Ising diamond chain, with J₁, J₂, J₃, J₄, J₅, J₆ and h

Each cell of an infinite diamond chain has spins a, b and c, each ±1. A prime marks a spin of the previous cell. The energy is the sum over cells of w = J₁bc + J₂(ab + ac′) + J₃(ac + ab′) + J₄(bb′ + cc′) + J₅(bc′ + cb′) + J₆aa′b′c′ − h(a + b + c). Bound the least energy per cell, E₀, over all sequences, for (J₁, J₂, J₃, J₄, J₅, J₆, h) = (1, 3, −2, 2, 2, 2, 4), (−1, 2, 1, 2, −1, 1, 5) and (5, −3, 5, 5, −1, −3, 4).

A sequence is a walk v → v′ on 8 states, the last cell, and w(x) is the cost of appending x. For any function u, u(v′) − u(v) telescopes, so E₀ ≥ min [w + u(v′) − u(v)] over all steps. Any cycle's mean cost is an upper bound, and the best u reaches the minimum mean cycle.

For (1, 3, −2, 2, 2, 2, 4), no step is cheaper than appending +++ to −−−, so E₀ ≥ 1 − 4 − 4 − 2 − 12 = −21. Let fₖ(v) = min [w + fₖ₋₁(v′)], with f₀ = 0, be the least cost of k steps from v.

v | w(+++) | w(++−) | w(+−+) | w(+−−) | w(−++) | w(−+−) | w(−−+) | w(−−−) | f₁ | f₂ | f₃ | f₄
+++ | 1 | 3 | −7 | −1 | 1 | −5 | 5 | 3 | −7 | −18 | −25 | −36
++− | −17 | −7 | −17 | −3 | 3 | 5 | 15 | 21 | −17 | −24 | −35 | −46
+−+ | −7 | 3 | −7 | 7 | −7 | −5 | 5 | 11 | −7 | −18 | −29 | −36
+−− | −17 | 1 | −9 | 13 | −13 | −3 | 7 | 21 | −17 | −24 | −35 | −42
−++ | −3 | −1 | −11 | −5 | 5 | −1 | 9 | 7 | −11 | −22 | −29 | −40
−+− | −13 | −3 | −13 | 1 | −1 | 1 | 11 | 17 | −13 | −20 | −31 | −42
−−+ | −3 | 7 | −3 | 11 | −11 | −9 | 1 | 7 | −11 | −22 | −33 | −40
−−− | −21 | −3 | −13 | 9 | −9 | 1 | 11 | 25 | −21 | −28 | −39 | −46

Cutting the walk into free pieces of k steps gives E₀ ≥ min fₖ/k = −21, −14, −13, −23/2. Karp's algorithm finds the cycle (+++ −+− +−+ −++ +−−), which gives E₀ ≤ −47/5, leaving gaps of 34%, 13%, 10%, 6.1%. Gaps are relative to the full range of the energy per cell, from the minimum to the maximum mean cycle, 172/5. Take u = min [fₖ + (47/5)k] over k = 0 to 4. Then no excess Δ = w + u(v′) − u(v) + 47/5 is negative:

v | u | Δ(+++) | Δ(++−) | Δ(+−+) | Δ(+−−) | Δ(−++) | Δ(−+−) | Δ(−−+) | Δ(−−−)
+++ | 0 | 52/5 | 4 | 8/5 | 4/5 | 36/5 | 0 | 48/5 | 4/5
++− | −42/5 | 4/5 | 12/5 | 0 | 36/5 | 88/5 | 92/5 | 28 | 136/5
+−+ | −4/5 | 16/5 | 24/5 | 12/5 | 48/5 | 0 | 4/5 | 52/5 | 48/5
+−− | −38/5 | 0 | 48/5 | 36/5 | 112/5 | 4/5 | 48/5 | 96/5 | 132/5
−++ | −16/5 | 48/5 | 16/5 | 4/5 | 0 | 72/5 | 36/5 | 84/5 | 8
−+− | −22/5 | 4/5 | 12/5 | 0 | 36/5 | 48/5 | 52/5 | 20 | 96/5
−−+ | −24/5 | 56/5 | 64/5 | 52/5 | 88/5 | 0 | 4/5 | 52/5 | 48/5
−−− | −58/5 | 0 | 48/5 | 36/5 | 112/5 | 44/5 | 88/5 | 136/5 | 172/5

Δ vanishes along +−− → +++ → −+− → +−+ → −++ → +−−, which repeats (+++ −+− +−+ −++ +−−), so E₀ = (J₁ − 6J₂ + 2J₃ − 6J₄ − 2J₅ + J₆ − 3h)/5 = −47/5. No other cycle ties. A cheapest fault, …(+++ −+− +−+ −++ +−−) +++ +−− (+++ −+− +−+ −++ +−−)…, pays 4/5 on +++ → +−−. Now vary h ≥ 0 alone. As E₀ is concave, certificates at the crossings and limits (not shown) prove the whole table.

a ground state | E₀ | range
(+++ −−−) | −9 | 0 ≤ h ≤ 10/3
(+++ −+− +−+ −++ +−−) | (−35 − 3h)/5 | 10/3 ≤ h ≤ 5
(+++ +−−) | −5 − h | 5 ≤ h ≤ 6
(+++ ++−) | 1 − 2h | 6 ≤ h ≤ 12
(+++) | 13 − 3h | h ≥ 12

For (−1, 2, 1, 2, −1, 1, 5), no step is cheaper than appending +++ to −−−, so E₀ ≥ −1 − 4 + 2 − 1 − 15 = −19.

v | w(+++) | w(++−) | w(+−+) | w(+−−) | w(−++) | w(−+−) | w(−−+) | w(−−−) | f₁ | f₂ | f₃ | f₄
+++ | −7 | 1 | −1 | 3 | −11 | 1 | 3 | 11 | −11 | −20 | −31 | −40
++− | −15 | 1 | −13 | −1 | −7 | 13 | 3 | 19 | −15 | −26 | −37 | −48
+−+ | −13 | −9 | 1 | 1 | −9 | −1 | 13 | 17 | −13 | −24 | −35 | −46
+−− | −17 | −5 | −7 | 1 | −9 | 7 | 9 | 21 | −17 | −28 | −37 | −48
−++ | −9 | −1 | −3 | 1 | −9 | 3 | 5 | 13 | −9 | −20 | −29 | −40
−+− | −13 | 3 | −11 | 1 | −9 | 11 | 1 | 17 | −13 | −24 | −35 | −46
−−+ | −11 | −7 | 3 | 3 | −11 | −3 | 11 | 15 | −11 | −22 | −33 | −44
−−− | −19 | −7 | −9 | −1 | −7 | 9 | 11 | 23 | −19 | −30 | −39 | −50

So E₀ ≥ min fₖ/k = −19, −15, −13, −25/2. Karp's algorithm finds the cycle (++− +−+), which gives E₀ ≤ −11, leaving gaps of 24%, 12%, 5.9%, 4.4%. Gaps are relative to the full range, 34. Take u = min [fₖ + 11k] over k = 0 to 4. Then no excess Δ = w + u(v′) − u(v) + 11 is negative:

v | u | Δ(+++) | Δ(++−) | Δ(+−+) | Δ(+−−) | Δ(−++) | Δ(−+−) | Δ(−−+) | Δ(−−−)
+++ | 0 | 4 | 8 | 8 | 8 | 0 | 10 | 14 | 14
++− | −4 | 0 | 12 | 0 | 8 | 8 | 26 | 18 | 26
+−+ | −2 | 0 | 0 | 12 | 8 | 4 | 10 | 26 | 22
+−− | −6 | 0 | 8 | 8 | 12 | 8 | 22 | 26 | 30
−++ | 0 | 2 | 6 | 6 | 6 | 2 | 12 | 16 | 16
−+− | −2 | 0 | 12 | 0 | 8 | 4 | 22 | 14 | 22
−−+ | 0 | 0 | 0 | 12 | 8 | 0 | 6 | 22 | 18
−−− | −8 | 0 | 8 | 8 | 12 | 12 | 26 | 30 | 34

Δ vanishes along +−+ → ++− → +−+, which repeats (++− +−+), so E₀ = 2J₅ − J₁ − 2J₄ − J₆ − h = −11. No other cycle ties. A cheapest fault, …(++− +−+) +++ −++ +−+ (++− +−+)…, pays 6 on −++ → +−+. Now vary J₂ alone.

a ground state | E₀ | range
(+++) | 2J₂ − 11 | J₂ ≤ 0
(++− +−+) | −11 | 0 ≤ J₂ ≤ 3
(−++) | −5 − 2J₂ | J₂ ≥ 3

For (5, −3, 5, 5, −1, −3, 4), no step is cheaper than appending ++− to −−+, so E₀ ≥ −5 − 6 − 10 − 10 − 2 − 3 − 4 = −40.

v | w(+++) | w(++−) | w(+−+) | w(+−−) | w(−++) | w(−+−) | w(−−+) | w(−−−) | f₁ | f₂ | f₃ | f₄
+++ | 2 | −18 | −2 | −2 | 8 | 8 | −8 | 12 | −18 | −50 | −90 | −122
++− | 6 | 6 | −2 | 18 | −12 | 8 | −32 | 8 | −32 | −72 | −104 | −144
+−+ | −10 | −34 | 6 | 2 | 4 | 0 | 8 | 24 | −34 | −66 | −106 | −138
+−− | −18 | −22 | −6 | 10 | −4 | 12 | −4 | 32 | −22 | −54 | −94 | −126
−++ | 8 | −12 | 4 | 4 | 2 | 2 | −14 | 6 | −14 | −54 | −86 | −126
−+− | 0 | 0 | −8 | 12 | −6 | 14 | −26 | 14 | −26 | −66 | −98 | −138
−−+ | −16 | −40 | 0 | −4 | 10 | 6 | 14 | 30 | −40 | −72 | −112 | −144
−−− | −12 | −16 | 0 | 16 | −10 | 6 | −10 | 26 | −16 | −50 | −88 | −122

So E₀ ≥ min fₖ/k = −40, −36, −112/3, −36. Karp's algorithm finds the cycle (++− −−+), which gives E₀ ≤ −36, leaving gaps of 6.5%, 0, 2.2%, 0. Gaps are relative to the full range, 62. Take u = min [fₖ + 36k] over k = 0 to 4. Then no excess Δ = w + u(v′) − u(v) + 36 is negative:

v | u | Δ(+++) | Δ(++−) | Δ(+−+) | Δ(+−−) | Δ(−++) | Δ(−+−) | Δ(−−+) | Δ(−−−)
+++ | 0 | 38 | 18 | 34 | 34 | 44 | 44 | 24 | 48
++− | 0 | 42 | 42 | 34 | 54 | 24 | 44 | 0 | 44
+−+ | 0 | 26 | 2 | 42 | 38 | 40 | 36 | 40 | 60
+−− | 0 | 18 | 14 | 30 | 46 | 32 | 48 | 28 | 68
−++ | 0 | 44 | 24 | 40 | 40 | 38 | 38 | 18 | 42
−+− | 0 | 36 | 36 | 28 | 48 | 30 | 50 | 6 | 50
−−+ | −4 | 24 | 0 | 40 | 36 | 50 | 46 | 50 | 70
−−− | 0 | 24 | 20 | 36 | 52 | 26 | 42 | 22 | 62

Δ vanishes along −−+ → ++− → −−+, which repeats (++− −−+), so E₀ = 2J₂ + 2J₅ + J₆ − J₁ − 2J₃ − 2J₄ = −36. No other cycle ties. A cheapest fault, …(++− −−+) ++− +−+ ++− −−+ (++− −−+)…, pays 34 on ++− → +−+ and 2 on +−+ → ++−, or 36 in all. Now vary h ≥ 0 alone.

a ground state | E₀ | range
(++− −−+) | −36 | 0 ≤ h ≤ 50/3
(+++) | 14 − 3h | h ≥ 50/3